Slowest relaxation of a stirred mixture of 4 species

N particles react by
2A ⇌ A + B, k = 1 forward, 3 back
2A ⇌ 2B, k = 1 forward, 9 back
A + C ⇌ A + D, k = 2 forward, 2 back
A + C ⇌ B + D, k = 2 forward, 6 back
A + D ⇌ B + D, k = 1 forward, 3 back
2C ⇌ C + D, k = 2 forward, 2 back
C + D ⇌ 2D, k = 3 forward, 3 back
at rates k·nn′/N, or k·n(n − 1)/N for like reactants. Bound the master equation's least nonzero decay rate Δ, over all compositions, as N → ∞.

All bounds are rounded outwards (lower ones down, upper ones up). The percentage width comes from the printed bounds.

Write dp/dt = −Hp/N. Detailed balance holds at A:B:C:D = 3:1:3:3, so H is similar to a sum of positive terms hᵢⱼ, one for each pair of particles. It conserves n(C) + n(D). Two particles: H = [[4,−3,−18], [−2,3,0], [−2,0,18]] on AA,AB,BB; H = [[4,−2,−6], [−2,3,−3], [−2,−1,9]] on AC,AD,BD; H = [[4,−2,0], [−4,5,−6], [0,−3,6]] on CC,CD,DD; and H = 0 on any other pair. So a pair term has norm at most 20.263.

Upper bounds. The fractions obey a′ = −3a² + 3ab − 2ac − ad + 18b² + 9bd, b′ = 3a² − 3ab + 2ac + ad − 18b² − 9bd, c′ = −4ac + 2ad + 6bd − 2c² − cd + 3d², d′ = 4ac − 2ad − 6bd + 2c² + cd − 3d². Near an equilibrium, linear observables are eigenfunctions up to an error of order 1/√N, so each nonzero eigenvalue x of the linearized dynamics is at least Δ. Among the species present, its matrix is minus the Jacobian. For absent species it is instead minus the rate matrix of one such particle in that background, which counts as lost when a reaction leaves two of them. A search for equilibria with low x gave these examples. By composition A:B:C:D,
3:1:0:0 has [[15,−45,0,0], [−15,45,0,0], [0,0,12,−12], [0,0,−12,12]]/4, x²(x − 6)(x − 15) = 0, so Δ ≤ 6.
0:0:1:1 has [[3,−9,0,0], [−3,9,0,0], [0,0,5,−5], [0,0,−5,5]]/2, x²(x − 5)(x − 6) = 0, so Δ ≤ 5.
3:1:9:9 has [[42,−126,6,−6], [−42,126,−6,6], [18,−54,57,−57], [−18,54,−57,57]]/22, x²(121x² − 1551x + 4572) = 0, so Δ ≤ 4.595.
3:1:3:3 has [[24,−72,6,−6], [−24,72,−6,6], [6,−18,27,−27], [−6,18,−27,27]]/10, x²(5x − 24)(5x − 51) = 0, so Δ ≤ 24/5.
3:1:6:6 has [[33,−99,6,−6], [−33,99,−6,6], [12,−36,42,−42], [−12,36,−42,42]]/16, x²(16x² − 216x + 657) = 0, so Δ ≤ (27 − 6√2)/4 ≤ 4.629.

Lower bounds. H² sums products of pair terms that coincide (≥ 0), share one particle (T) or are disjoint (R ≥ 0). If T + tR ≥ κH for n particles and some fixed t, averaging over the n-subsets of N particles gives T + tR(n − 3)/(N − 3) ≥ κH(N − 2)/(n − 2). For large N the left side is at most H², so Δ ≥ κ/(n − 2). For n = 3, κ is the least generalized eigenvalue away from the zero mode. On the classes of connected states on which H acts:
AAA,AAB,ABB,BBB: H = [[12,−6,−18,0], [−6,10,−6,−54], [−6,−2,24,0], [0,−2,0,54]], T = [[114,−54,−216,324], [−54,168,−90,−2268], [−72,−30,306,0], [12,−84,0,1944]], 5κ³ − 286κ² + 4305κ − 18720 = 0, κ = 8.035
AAC,AAD,ABC,ABD,BBC,BBD: H = [[12,−4,−3,−6,−18,0], [−4,10,0,−6,0,−18], [−2,0,7,−2,0,−12], [−4,−4,−2,15,0,−6], [−2,0,0,0,18,0], [0,−2,−2,−1,0,36]], T = [[104,−48,−24,−60,−144,144], [−48,86,60,−63,72,−396], [−16,40,36,−12,0,−360], [−40,−42,−12,156,72,−198], [−16,8,0,12,0,0], [16,−44,−60,−33,0,810]], 147κ⁵ − 5952κ⁴ + 67620κ³ − 174488κ² − 524364κ + 85248 = 0, κ = −1.805
ACC,ACD,ADD,BCC,BCD,BDD: H = [[12,−4,0,0,−6,0], [−8,12,−10,0,−3,−12], [0,−5,12,0,0,−6], [0,0,0,4,−2,0], [−4,−1,0,−4,14,−6], [0,−2,−2,0,−3,24]], T = [[112,−64,28,24,−72,84], [−128,154,−134,12,30,−210], [28,−67,120,0,33,−108], [8,2,0,0,−18,0], [−48,10,22,−36,102,−150], [28,−35,−36,0,−75,384]], 53κ⁵ − 2017κ⁴ + 24335κ³ − 86516κ² − 129614κ + 742560 = 0, κ = −2.567
CCC,CCD,CDD,DDD: H = [[12,−4,0,0], [−12,14,−10,0], [0,−10,16,−18], [0,0,−6,18]], T = [[120,−68,28,0], [−204,218,−198,144], [84,−198,308,−414], [0,48,−138,270]], 5κ³ − 186κ² + 1985κ − 5760 = 0, κ = 4.736
That proves nothing.
For n = 4, t = 1, κ is the least generalized eigenvalue away from the zero mode. On the classes of connected states on which H acts:
AAAA,AAAB,AABB,ABBB,BBBB: H = [[24,−9,−18,0,0], [−12,21,−12,−54,0], [−12,−6,34,−9,−108], [0,−6,−2,63,0], [0,0,−2,0,108]], T + R = [[552,−234,−540,648,1944], [−312,726,−288,−3240,1296], [−360,−144,1200,−594,−12960], [96,−360,−132,3186,0], [24,12,−240,0,9720]], κ = 20.21
the 8 states connected to AAAC: κ = 6.267
the 9 states connected to AACC: κ = 2.769
the 8 states connected to ACCC: κ = 1.771
CCCC,CCCD,CCDD,CDDD,DDDD: H = [[24,−6,0,0,0], [−24,27,−14,0,0], [0,−21,30,−24,0], [0,0,−16,33,−36], [0,0,0,−9,36]], T + R = [[576,−252,72,0,0], [−1008,942,−660,300,0], [432,−990,1296,−1260,792], [0,300,−840,1482,−2088], [0,0,132,−522,1296]], κ = 9.598
So Δ ≥ 0.885.

Lower bounds on Δ as n grows. Knabe's version uses only the n-particle gap ε and the pair term's norm, and the other columns are κ/(n − 2):
n | largest matrix | gap ε of H ≥ | Knabe (ε − 20.263)/(n − 2) | t = 0 | t = 1 | t = 100 | seconds
3 | 6 | 3.529 | none | fails (≈ −2.6) | fails (≈ −2.6) | fails (≈ −2.6) | 0.03
4 | 9 | 8.23 | none | fails (≈ −0.63) | 0.885 | 2.67 | 0.05
5 | 12 | 13.09 | none | 0.667 | 2.13 | 3.58 | 0.07
7 | 20 | 22.78 | 0.5034 | 2.23 | 3.19 | 3.96 | 0.09
10 | 36 | 37.3 | 2.12 | 2.83 | 3.82 | 4.18 | 0.1
15 | 72 | 60.83 | 3.12 | 3.31 | 4.15 | 4.35 | 0.4
25 | 182 | 107 | 3.77 | 3.66 | 4.36 | 4.45 | 2

So 4.45 ≤ Δ ≤ 4.595, a width of 3.2% of the upper bound. A worst state (uncertified) at n = 25, t = 100 has mean composition 12:4:42:42%, against 14:5:41:41% (100% in all before rounding) for the best equilibrium above.